Quenched free energy of a disordered monomer–dimer gas on a ladder

Dimers cover bonds of an infinite two-leg ladder without sharing sites. A step adds a rung, with weight u for a dimer on it, and x for each dimer from it to the next rung. Steps are independently of type A with u = 6 or B with u = 4, equally likely, and x = 4 throughout. Bound γ = lim ⟨ln Z⟩/N = −βf per step.

Bounds are rounded outwards (lower ones down, upper ones up), as are the least and greatest ratios below. Gaps come from the printed numbers.

The state is the number of dimers that reach forward, 0, 1 or 2. From the old state (row) to the new (column), the transfer matrices are A = [7 8 16; 1 4 0; 1 0 0] and B = [5 8 16; 1 4 0; 1 0 0].

By Jensen, averaging Z itself bounds γ from above: (1/2)A + (1/2)B = [6 8 16; 1 4 0; 1 0 0] has the characteristic polynomial λ³ − 10λ² + 64 and top eigenvalue 9.2524, so γ ≤ 2.2249. Multiplying each type's matrix by some c > 0 only adds ⟨ln c⟩ to γ, but can improve this annealed bound (Morita). Annealing shifts the types' frequencies to 0.537 and 0.463, and c = (6, 7) counters that. It gives [77 104 208; 13 52 0; 13 0 0]/2, with eigenvalue 59.8029, and subtracting (1/2) ln 6 + (1/2) ln 7 leaves γ ≤ 2.2223. Such weights on runs of 2, 3 and 4 steps give 2.2222080, 2.2222079 and 2.2222079. From below, ln Z is convex in the entries' logarithms, so each entry may be replaced by its geometric mean: [5.916 8 16; 1 4 0; 1 0 0] has eigenvalue 9.1957, and γ ≥ 2.2187.

End the product of matrices with the column e = (4, 1, 1), which doesn't change γ. A step M after the k steps W multiplies Z by a weighted mean of the ratios of WMe's components to We's, whatever came earlier. So the mean logarithms of the least and greatest ratio bound γ.
k = 0: Ae = (52, 8, 4): 4 to 13; Be = (44, 8, 4): 4 to 11. So ln 4 ≤ γ ≤ (1/2) ln 13 + (1/2) ln 11, or 1.386 ≤ γ ≤ 2.482.
k = 1: AAe = (492, 84, 52): 123/13 to 13; ABe = (436, 76, 44): 109/13 to 11; BAe = (388, 84, 52): 97/11 to 13; BBe = (348, 76, 44): 87/11 to 11. So (1/4) ln(123/13) + (1/4) ln(109/13) + (1/4) ln(97/11) + (1/4) ln(87/11) ≤ γ ≤ (1/2) ln 13 + (1/2) ln 11, or 2.154 ≤ γ ≤ 2.482.
k = 2: AAAe = (4948, 828, 492): 123/13 to 10.057; AABe = (4364, 740, 436): 109/13 to 8.870; ABAe = (4220, 724, 388): 97/11 to 9.679; ABBe = (3748, 652, 348): 87/11 to 937/109; BAAe = (3964, 828, 492): 123/13 to 991/97; BABe = (3492, 740, 436): 109/13 to 9; BBAe = (3444, 724, 388): 97/11 to 287/29; BBBe = (3052, 652, 348): 87/11 to 763/87. The unrounded ratios give 2.154 ≤ γ ≤ 2.238.
k = 3: AAAAe = (49132, 8260, 4948): 9.929 to 10.057; AAABe = (43444, 7324, 4364): 8.780 to 8.870; AABAe = (41540, 7116, 4220): 9.518 to 9.679; AABBe = (37020, 6356, 3748): 8.483 to 937/109; ABAAe = (42244, 7276, 3964): 10.010 to 991/97; ABABe = (37340, 6452, 3492): 8.848 to 9; ABBAe = (36108, 6340, 3444): 9.633 to 287/29; ABBBe = (32148, 5660, 3052): 8.577 to 763/87; BAAAe = (39236, 8260, 4948): 9.898 to 10.057; BAABe = (34716, 7324, 4364): 8.757 to 8.870; BABAe = (33100, 7116, 4220): 9.478 to 9.679; BABBe = (29524, 6356, 3748): 8.454 to 937/109; BBAAe = (34316, 7276, 3964): 9.963 to 991/97; BBABe = (30356, 6452, 3492): 8.814 to 9; BBBAe = (29220, 6340, 3444): 9.574 to 287/29; BBBBe = (26044, 5660, 3052): 8.533 to 763/87. The unrounded ratios give 2.217 ≤ γ ≤ 2.238.

Gaps are relative to the plain annealed bound's excess over the last row's midpoint, 0.0027.
k | sequences | γ ≥ | γ ≤ | gap | time
3 | 16 | 2.217 | 2.238 | 778% | <0.01 s
4 | 32 | 2.2176 | 2.2233 | 211% | <0.01 s
5 | 64 | 2.2218 | 2.2232 | 52% | <0.01 s
6 | 128 | 2.22189 | 2.22231 | 16% | <0.01 s
7 | 256 | 2.222185 | 2.222276 | 3.4% | <0.01 s
8 | 512 | 2.222185 | 2.222218 | 1.2% | <0.01 s
10 | 2,048 | 2.2222061 | 2.2222090 | 0.11% | 0.01 s
12 | 8,192 | 2.22220773 | 2.22220799 | 0.0096% | 0.05 s

The periodic chain AB = [59 88 112; 9 24 16; 5 8 16] grows at 2.2192 per step, below γ. Long pure stretches, with eigenvalues 9.9519 and 8.5997, give 2.2247, above γ.